When does a Dirac level dive? Critical couplings of the softened Coulomb field 1/√(r² + 4r)

In the continuum in three dimensions (ħ = c = 1, unit mass), the radial Dirac equations are G′ + κG/r = (1 + E − V)F and F′ − κF/r = (1 − E + V)G. Here V = −ζf, with f = 1/√(r² + 4r). For κ = −1, 1 and −2, bound the ζ at which the lowest level reaches the lower continuum, E = −1. Errors are relative to that ζ.

Bounds are rounded outwards (lower ones down, upper ones up). Errors come from the printed numbers.

At E = −1, eliminating F leaves the form ∫[(G′ + κG/r)²/(ζf) + (2 − ζf)G²] dr, which is positive until the level dives. Completing the square with any y(r) gives ζ ≥ inf L, where L = (2 + y′ − 2κy/r)/((1 + y²)f). Setting the form to zero for a trial G, with averages in G², gives ζ ≤ (1 + √(1 + PK))/P, with P = ⟨f⟩ and K = ⟨(G′/G + κ/r)²/f⟩. From a simple start, and with coefficients from convex optimization, each step adds the term that does best and can be rounded and proved in interval arithmetic, with near ties going to the shorter formula. A few of the others, picked by rank, are compared with it, using unrounded and uncertified optima. The tables give L at a few radii, the lower bound's error, and the time to round and prove it. Errors are measured from the middle of a validated node count's interval.

Take κ = −1.
1. With y = 0.6, L = (2 + 1.2/r)/(1.36f) ≥ 4.85, tightest at r ≈ 0.48.
2. Adding ln(1 + 2r) removes 94% of the error. That gain would be 98% as large with 1/(1 + r) and 60% with r e^(−5r). With y = 0.27 + 0.471 ln(1 + 2r), y′ + 2y/r = 0.54/r + 0.942(ln(1 + 2r)/r + 1/(1 + 2r)) and L ≥ 5.365, tightest at r ≈ 0.30 and 1.1.
3. Adding e^(−10r) removes 79% of the error. That gain would be 85% as large with r/√(0.04 + r²) and 26% with r e^(−2r). With y = 0.253 + 0.4798 ln(1 + 2r) − 0.118e^(−10r), y′ + 2y/r = 0.506/r + 0.9596(ln(1 + 2r)/r + 1/(1 + 2r)) + 0.236(5 − 1/r)e^(−10r) and L ≥ 5.3922, tightest at r ≈ 0.36 and 1.2.
4. Adding r/(4 + r²) removes 58% of the error. That gain would be 46% as large with e^(−r) and 7.7% with 1/(0.1 + r). With y = 0.244 + 0.547 ln(1 + 2r) − 0.102e^(−10r) − 0.3094r/(4 + r²), y′ + 2y/r = 0.488/r + 1.094(ln(1 + 2r)/r + 1/(1 + 2r)) + 0.204(5 − 1/r)e^(−10r) − 0.3094(12 + r²)/(4 + r²)² and L ≥ 5.3965, tightest at r ≈ 0.091, 0.40 and 1.7.
A node count gives 5.39964 < ζ < 5.39965.
step | L(0.07) | L(0.26) | L(0.58) | L(1.1) | L(2) | error | time
1 | 7.51 | 5.12 | 4.88 | 5.38 | 6.62 | 10% | 10 ms
2 | 5.916 | 5.368 | 5.375 | 5.367 | 5.417 | 0.64% | 60 ms
3 | 5.3959 | 5.3959 | 5.3971 | 5.3927 | 5.4335 | 0.14% | 0.1 s
4 | 5.4039 | 5.4001 | 5.3977 | 5.3969 | 5.3969 | 0.058% | 0.3 s
G = r e^(−2r) has P ≈ 0.619710 and K = ⟨2²/f⟩ ≈ 7.32965, so ζ ≤ 5.413 (0.25%).

Take κ = 1.
1. With y = −0.6, L = (2 + 1.2/r)/(1.36f) ≥ 4.85, tightest at r ≈ 0.48.
2. Adding r/(0.5 + r) removes 89% of the error. That gain would be 98% as large with 1/(0.2 + r). With y = −1.9 + 2.636r/(0.5 + r), y′ − 2y/r = 3.8/r − 5.272(1 + 4r)/(1 + 2r)² and L ≥ 6.28, tightest at r ≈ 0.32 and 1.1.
3. Adding e^(−10r) removes 68% of the error. That gain would be 95% as large with r/√(0.01 + r²). With y = −1.99 + 2.733r/(0.5 + r) − 1.2e^(−10r), y′ − 2y/r = 3.98/r − 5.466(1 + 4r)/(1 + 2r)² + (2.4/r + 12)e^(−10r) and L ≥ 6.4, tightest at r ≈ 0.17, 0.41 and 1.1.
A node count gives 6.45555 < ζ < 6.45556.
step | L(0.06) | L(0.24) | L(0.58) | L(1.2) | L(2) | error | time
1 | 7.98 | 5.19 | 4.88 | 5.51 | 6.62 | 25% | 10 ms
2 | 8.20 | 6.32 | 6.34 | 6.29 | 6.65 | 2.7% | 0.1 s
3 | 6.893 | 6.407 | 6.411 | 6.407 | 6.745 | 0.86% | 0.2 s
G = r² e^(−2.7r) has P ≈ 0.513489 and K = ⟨(3/r − 2.7)²/f⟩ ≈ 8.92748, so ζ ≤ 6.550 (1.5%). G = r^(5/2) e^(−6.2√r) has P ≈ 0.513466 and K = ⟨(3.5/r − 3.1/√r)²/f⟩ ≈ 8.52570, so ζ ≤ 6.4639 (0.13%).

Take κ = −2.
1. With y = 0.6, L = (2 + 2.4/r)/(1.36f) ≥ 7.2, tightest at r ≈ 0.84.
2. Adding ln(1 + 2r) removes 97% of the error. That gain would be 99% as large with 1/(2 + r). With y = 0.2 + 0.418 ln(1 + 2r), y′ + 4y/r = 0.8/r + 0.836(2 ln(1 + 2r)/r + 1/(1 + 2r)) and L ≥ 7.657, tightest at r ≈ 1.3.
3. Adding r/(4 + r²) removes 82% of the error. That gain would be 93% as large with e^(−r). With y = 0.1925 + 0.483 ln(1 + 2r) − 0.309r/(4 + r²), y′ + 4y/r = 0.77/r + 0.966(2 ln(1 + 2r)/r + 1/(1 + 2r)) − 0.309(20 + 3r²)/(4 + r²)² and L ≥ 7.6697, tightest at r ≈ 0.41, 1.0 and 2.3.
A node count gives 7.67250 < ζ < 7.67251.
step | L(0.2) | L(0.54) | L(0.97) | L(1.6) | L(3) | error | time
1 | 9.43 | 7.42 | 7.22 | 7.70 | 9.43 | 6.2% | 10 ms
2 | 7.728 | 7.667 | 7.663 | 7.664 | 7.846 | 0.20% | 60 ms
3 | 7.7316 | 7.6711 | 7.6699 | 7.6712 | 7.6781 | 0.037% | 0.1 s
G = r² e^(−2.2r) has P ≈ 0.455104 and K = ⟨2.2²/f⟩ ≈ 11.5160, so ζ ≤ 7.687 (0.19%). G = r^(7/2) e^(−7.6√r) has P ≈ 0.453245 and K = ⟨(1.5/r − 3.8/√r)²/f⟩ ≈ 11.3719, so ζ ≤ 7.6797 (0.094%).

The local and trial bounds alone prove that κ = −1 dives before κ = 1, and prove that κ = 1 dives before κ = −2.